Casimir inequalities for a spin-½ Heisenberg strip with four sites, one square and four heptagons per cell

Each cell n ∈ ℤ has spins aₙ, bₙ, cₙ and dₙ of length ½ (ħ = 1), and

H = Σₙ [−2 (aₙ·dₙ + cₙ·bₙ₊₁ + aₙ·aₙ₊₁ + bₙ·bₙ₊₁ + dₙ·cₙ₊₁) + 3 bₙ·aₙ₊₁].

Bound the ground-state energy per cell, e, in exact rationals by adding angular momenta.

Bounds and percentage ranges are rounded outwards (lower ends down, upper ends up). The gap and percentages come from the printed bounds.

Averaged over n, let x = ⟨aₙ·dₙ + cₙ·bₙ₊₁⟩/2, y = ⟨aₙ·aₙ₊₁ + bₙ·bₙ₊₁⟩/2, z = ⟨bₙ·aₙ₊₁⟩ and u = ⟨dₙ·cₙ₊₁⟩, so that e = −4x − 4y + 3z − 2u. A block here is two groups of spins, with one coupling inside each and one between them. The pairs in a group of total length A add up to [A(A + 1) − Σs(s + 1)]/2, and groups of lengths A ≥ B have a scalar product in [−B(A + 1), AB]. A block's lowest level, averaged over its images under the lattice's symmetries, is a linear inequality on the means, and a linear program combines these.

Single bonds give x ≤ 1/4, y ≤ 1/4, z ≥ −3/4 and u ≤ 1/4, so e ≥ −1 − 1 − 9/4 − 1/2 = −19/4 = −4.75. Such blocks of three, four, five or six gain nothing in x, y, z and u alone.

Bring in the uncoupled p = ⟨bₙ·cₙ + dₙ·aₙ₊₁⟩/2, q = ⟨aₙ·cₙ + dₙ·bₙ₊₁⟩/2 and r = ⟨bₙ·cₙ₊₁ + dₙ·aₙ₊₂⟩/2, which must cancel in the end:
- With d₁ + a₂ of length 0 or 1, −2 a₁·(d₁ + a₂) + d₁·a₂ is at least 0 − 3/4 = −3/4 or −1 + 1/4 = −3/4, so −2x − 2y + p ≥ −3/4.
- With b₁ + c₂ of length 0 or 1, −2 b₂·(b₁ + c₂) + b₁·c₂ is at least 0 − 3/4 = −3/4 or −1 + 1/4 = −3/4, so −2y − 2p + r ≥ −3/4.
- With b₁ + a₂ of length 0 or 1, −2 c₂·(b₁ + a₂) + b₁·a₂ is at least 0 − 3/4 = −3/4 or −1 + 1/4 = −3/4, so z − 2q − 2r ≥ −3/4.
- With a₂ + c₂ of length 0 or 1, −2 d₁·(a₂ + c₂) + a₂·c₂ is at least 0 − 3/4 = −3/4 or −1 + 1/4 = −3/4, so −2u − 2p + q ≥ −3/4.
Then e = −(4/5)x + (8/5)(−2x − 2y + p) + (2/5)(−2y − 2p + r) + (14/5)z + (1/5)(z − 2q − 2r) − (6/5)u + (2/5)(−2u − 2p + q) ≥ −1/5 − 6/5 − 3/10 − 21/10 − 3/20 − 3/10 − 3/10 = −91/20 = −4.55. An optimal point is x = 1/4, y = 1/5, z = −3/4, u = 1/4, p = 3/20, q = 1/20, r = −1/20.

Bring in the uncoupled t = ⟨aₙ·cₙ₊₁ + dₙ·bₙ₊₂⟩/2, which must cancel in the end:
- With a₁ + c₂ of length 0 or 1, −2 d₁·(a₁ + c₂) + a₁·c₂ is at least 0 − 3/4 = −3/4 or −1 + 1/4 = −3/4, so −2x − 2u + t ≥ −3/4.
- With a₂ + c₂ of length 0 or 1, −2 a₁·(a₂ + c₂) + a₂·c₂ is at least 0 − 3/4 = −3/4 or −1 + 1/4 = −3/4, so −2y + q − 2t ≥ −3/4.
Then e = (−2x − 2y + p) + (−2x − 2u + t) + (1/2)(−2y − 2p + r) + (1/2)(−2y + q − 2t) + (11/4)z + (1/4)(z − 2q − 2r) ≥ −3/4 − 3/4 − 3/8 − 3/8 − 33/16 − 3/16 = −9/2 = −4.5. An optimal point is x = 3/16, y = 1/4, z = −3/4, u = 1/4, p = 1/8, q = 0, r = 0, t = 1/8.

All two-group blocks of up to six among nine consecutive spins (ordered a₁, b₁, c₁, d₁, a₂, …), with 20 unknowns, stay at −9/2. The uncoupled p, q, r and t were picked with hindsight, by trying subsets of the means in this program's certificate.

From above, take products of blocks in which two groups at full length are coupled to their least total spin. The projection theorem gives the moments, and a bond between blocks has their product. Periods of 1 and 2 cells were searched.
- Single spins, repeated every cell: point a₁, d₁ up and b₁, c₁ down. Then x = 1/4, y = 1/4, z = −1/4 and u = −1/4, so e ≤ −9/4 = −2.25.
- Pairs, repeated every cell: couple b₁ with a₂ to a singlet, so that ⟨b₁·a₂⟩ = −3/4; point c₁, d₁ up. Then x = 0, y = 0, z = −3/4 and u = 1/4, so e ≤ −11/4 = −2.75.
- Up to five spins: nothing lower was found.

Numerically, locally translation-invariant density matrices on 11 spins certify e ≥ −3.663 (0.8 s for the best cluster tried), and a matrix-product state of bond dimension 32 certifies e ≤ −3.524 (3 s). The gap between the rational bounds −9/2 and −11/4 is 1.75, about 50% of |e| ≈ 3.524. By the numerical bounds, the rational lower bound's own error is 47 to 56% of that gap.

The matrix-product state has x = 0.174, y = 0.137, z = −0.602, u = 0.237, p = 0.085, q = 0.046, r = −0.047 and t = 0.124 (uncertified). Its excess over −9/2 is the sum of each inequality's slack times its multiplier:

inequality | slack | multiplier | product
−2x − 2y + p ≥ −3/4 | 0.213 | 1 | 0.213
−2x − 2u + t ≥ −3/4 | 0.052 | 1 | 0.052
−2y − 2p + r ≥ −3/4 | 0.259 | 1/2 | 0.130
−2y + q − 2t ≥ −3/4 | 0.274 | 1/2 | 0.137
z ≥ −3/4 | 0.148 | 11/4 | 0.407
z − 2q − 2r ≥ −3/4 | 0.150 | 1/4 | 0.038

These products, from the rounded means, add up to 0.977.